A perturbation series with a proved remainder for a hindered plane rotor

A plane rotor has H = −d²/dθ² + V with V = gP and P = cos 2θ, on 2π-periodic functions and in units of its rotational constant. E₀ is its lowest energy. Enclose E₀ for every g ≥ 0.

Bounds are rounded outwards (lower ones down, upper ones up). Percentage gaps come from the rounded numbers as printed.

The ground state has no node, so work among states even in θ. Put c = cos θ ∈ [−1, 1].

For W = w(c) sin θ, E₀ lies between the extremes of the local energy of exp(−∫W), U = V + W′ − W², where W′ = cw − (1 − c²)dw/dc. Expand W = gW₁ + g²W₂, and make U constant order by order. At order k, Wₖ′ must be a source's mean minus that source, where ⟨cⁿ⁺²⟩/⟨cⁿ⟩ = (n + 1)/(n + 2) and odd moments vanish.

Order 1. The source is P = 2c² − 1, with mean 1 − 1 = 0. So W₁′ = 1 − 2c² and W₁ = −c sin θ.

Order 2. The source is −W₁² = c⁴ − c², with mean 3/8 − 1/2 = −1/8. So W₂′ = −c⁴ + c² − 1/8 and W₂ = (c/8 − c³/4) sin θ.

What remains is U = −g²/8 + g³A − g⁴W₂², with A = −2W₁W₂ = c⁶/2 − 3c⁴/4 + c²/4. Now
  4A + 1/10 = 2c⁶ − 3c⁴ + c² + 1/10 = 2c²(c² − 4/5)² + (1/5)(c² − 7/10)² + 1/500 ≥ 0
  1/10 − 4A = −2c⁶ + 3c⁴ − c² + 1/10 = (c² − 1/5)²(21/10 − 2c²) + (1/10)(c² − 2/5)² ≥ 0
and as |cⁿ sin θ| ≤ √(nⁿ/(n + 1)ⁿ⁺¹), |W₂| ≤ (1/8)(3√3/8 + 1/2) ≤ √(1/44). So
  −g²/8 − g³/40 − g⁴/44 ≤ E₀ ≤ g³/40 − g²/8

At three couplings, the last bounds on E₀ and their gap as a share of the second-order term are
g | lower | upper | numerical (uncertified) | size of that term | gap
1/8 | −0.002008 | −0.001904 | −0.001952 | 0.00195 | 5.3%
1/2 | −0.0358 | −0.0281 | −0.0310 | 0.0313 | 25%
2 | −1.07 | −0.30 | −0.46 | 0.500 | 154%